A wire network of eight cells at flux 1/10 per square

· 1 2 · ·
3 1 1 4 5
3 3 3 6 ·
7 8 3 · ·

Equal digits mark the unit squares of one cell, and thin wires follow the cells' outlines. With f = 1/10 flux quanta per square, bound the lowest eigenvalue λ of (−i d/ds − a)², where a is the vector potential along a wire and junctions are Kirchhoff. In a superconductor, λ sets the Little–Parks shift of Tc.

Bounds are rounded outwards (lower ones down, upper ones up). Percentages come from the printed bounds.

From the picture's lower left corner, the junctions are at A(2, 4), B(1, 3), C(3, 3), D(4, 3), E(3, 2), F(4, 2), G(0, 1), H(1, 1), I(3, 1), J(1, 0), K(2, 0). A ring of length P whose flux is δ from an integer costs at least (2πδ/P)². Share out each wire's kinetic energy among rings:

cells enclosed | wires | P | flux | level | share | share×level ≥
1 | AB AC′ BE CE | 8 | 3/10 | 9π²/1600 | 1/10 | 0.0055
2 | AC AC′ | 4 | 1/10 | π²/400 | 7/10 | 0.0172
3 | BE BG EI GH HK IK | 12 | 1/2 | π²/144 | 1/10 | 0.0068
5 | DF DF′ | 4 | 1/10 | π²/400 | 1/5 | 0.0049
6 | EF EI FI | 4 | 1/10 | π²/400 | 1/10 | 0.0024
7 | GH GJ HJ | 4 | 1/10 | π²/400 | 3/10 | 0.0074
8 | HJ HK JK | 4 | 1/10 | π²/400 | 3/10 | 0.0074
1, 4 | AB AC′ BE CD DF EF | 10 | 2/5 | 4π²/625 | 1/5 | 0.0126
3, 6 | BE BG EF FI GH HK IK | 14 | 3/5 | 4π²/1225 | 1/10 | 0.0032
3, 7 | BE BG EI GJ HJ HK IK | 14 | 3/5 | 4π²/1225 | 1/5 | 0.0064
3, 8 | BE BG EI GH HJ IK JK | 12 | 3/5 | π²/225 | 1/5 | 0.0087
4, 5 | CD CE DF′ EF | 6 | 1/5 | π²/225 | 1/10 | 0.0043
4, 6 | CD CE DF EI FI | 6 | 1/5 | π²/225 | 1/10 | 0.0043
7, 8 | GH GJ HK JK | 6 | 1/5 | π²/225 | 3/10 | 0.0131
1, 2, 4 | AB AC BE CD DF EF | 10 | 1/2 | π²/100 | 1/10 | 0.0098
4, 5, 6 | CD CE DF′ EI FI | 8 | 3/10 | 9π²/1600 | 3/10 | 0.0166
1, 2, 3, 4, 5, 6, 7, 8 | AB AC BG CD DF′ FI GJ IK JK | 18 | 7/5 | 4π²/2025 | 1/5 | 0.0038

No wire's shares may exceed 1 in all, and each wire collects share×level from every ring through it. The phase θ is for later.

wire | cells beside it | ℓ | θ = 2πf∫x dy | share used | cost per probability
AB | 1 | 2 | −π/5 | 3/5 | 0.0055 + 0.0126 + 0.0098 + 0.0038 = 0.0317
AC | 2 | 2 | −3π/5 | 1 | 0.0172 + 0.0098 + 0.0038 = 0.0308
AC′ | 1, 2 | 2 | −2π/5 | 1 | 0.0055 + 0.0172 + 0.0126 = 0.0353
BE | 1, 3 | 3 | −π/5 | 1 | 0.0055 + 0.0068 + 0.0126 + 0.0032 + 0.0064 + 0.0087 + 0.0098 = 0.0530
BG | 3 | 3 | 0 | 4/5 | 0.0068 + 0.0032 + 0.0064 + 0.0087 + 0.0038 = 0.0289
CD | 4 | 1 | 0 | 1 | 0.0126 + 0.0043 + 0.0043 + 0.0098 + 0.0166 + 0.0038 = 0.0514
CE | 1, 4 | 1 | −3π/5 | 3/5 | 0.0055 + 0.0043 + 0.0043 + 0.0166 = 0.0307
DF | 4, 5 | 1 | −4π/5 | 3/5 | 0.0049 + 0.0126 + 0.0043 + 0.0098 = 0.0316
DF′ | 5 | 3 | −π | 4/5 | 0.0049 + 0.0043 + 0.0166 + 0.0038 = 0.0296
EF | 4, 6 | 1 | 0 | 3/5 | 0.0024 + 0.0126 + 0.0032 + 0.0043 + 0.0098 = 0.0323
EI | 3, 6 | 1 | −3π/5 | 1 | 0.0068 + 0.0024 + 0.0064 + 0.0087 + 0.0043 + 0.0166 = 0.0452
FI | 6 | 2 | −4π/5 | 4/5 | 0.0024 + 0.0032 + 0.0043 + 0.0166 + 0.0038 = 0.0303
GH | 3, 7 | 1 | 0 | 1 | 0.0068 + 0.0074 + 0.0032 + 0.0087 + 0.0131 = 0.0392
GJ | 7 | 2 | 0 | 1 | 0.0074 + 0.0064 + 0.0131 + 0.0038 = 0.0307
HJ | 7, 8 | 1 | −π/5 | 1 | 0.0074 + 0.0074 + 0.0064 + 0.0087 = 0.0299
HK | 3, 8 | 2 | −2π/5 | 1 | 0.0068 + 0.0074 + 0.0032 + 0.0064 + 0.0131 = 0.0369
IK | 3 | 2 | −3π/5 | 4/5 | 0.0068 + 0.0032 + 0.0064 + 0.0087 + 0.0038 = 0.0289
JK | 8 | 1 | 0 | 1 | 0.0074 + 0.0087 + 0.0131 + 0.0038 = 0.0330

The cheapest wire bounds the whole, so λ ≥ 0.0289, set by BG and IK. From above, London's trial state has constant modulus. If its phase winds (0, 0, 1, 0, 0, 0, 0, 0) times around the cells, its loop currents 2πj obey Kirchhoff's equations, with lengths as resistances and winding − flux as the source:

8j₁ − 2j₂ − 3j₃ − j₄ = −3/10
−2j₁ + 4j₂ = −1/10
−3j₁ + 12j₃ − j₆ − j₇ − 2j₈ = 1 − 1/2
−j₁ + 4j₄ − j₅ − j₆ = −1/10
−j₄ + 4j₅ = −1/10
−j₃ − j₄ + 4j₆ = −1/10
−j₃ + 4j₇ − j₈ = −1/10
−2j₃ − j₇ + 4j₈ = −1/10

Thus j ≈ (−0.04884, −0.04942, 0.02115, −0.05530, −0.03882, −0.03354, −0.02487, −0.02064), and Σj×(right side) ≈ 0.04749. Times 4π², over the total length 31, this gives λ ≤ 0.06048. The windings (1, 0, 0, 0, 0, 0, 0, 0) give the next-lowest value, 0.1149.

Solving on each wire gives an exact count. The levels below k² number Σ⌊kℓ/π⌋ plus the negative pivots of the Hermitian matrix with diagonal Σ cot kℓ and off-diagonals −Σexp(iθ)/sin kℓ.

Here every kℓ is below π, so only the pivots count.

k | pivots, A to K | count
0.2324 | 5.98, 3.55, 8.72, 7.48, 10.9, 4.67, 6.61, 7.59, 3.05, 5.54, 0.0038 | 0
0.2325 | 5.98, 3.55, 8.72, 7.48, 10.8, 4.67, 6.60, 7.59, 3.04, 5.54, −0.00023 | 1

The count gives 0.054009 ≤ λ ≤ 0.054057. The rings reach 53% of that upper bound, and London's exceeds it by 12%.

The three methods at this and other fields:

flux f | rings' bound, best shares | λ | London's bound | windings
1/16 | 0.0232 | 0.0470 to 0.0471 | 0.0568 | (0, 0, 1, 0, 0, 0, 0, 0)
1/10 | 0.0309 | 0.054009 to 0.054057 | 0.0605 | (0, 0, 1, 0, 0, 0, 0, 0)
1/8 | 0.0385 | 0.0740 to 0.0741 | 0.0868 | (0, 0, 1, 0, 0, 0, 0, 0)
3/16 | 0.0491 | 0.0966 to 0.0967 | 0.107 | (1, 0, 1, 0, 0, 0, 0, 0)
1/4 | 0.0572 | 0.133 to 0.134 | 0.190 | (1, 0, 2, 0, 0, 0, 0, 0)
3/8 | 0.0377 | 0.175 to 0.176 | 0.352 | (1, 0, 2, 1, 0, 0, 1, 0)
1/2 | 0.0618 | 0.183 to 0.184 | 0.402 | (2, 0, 2, 0, 1, 1, 0, 1)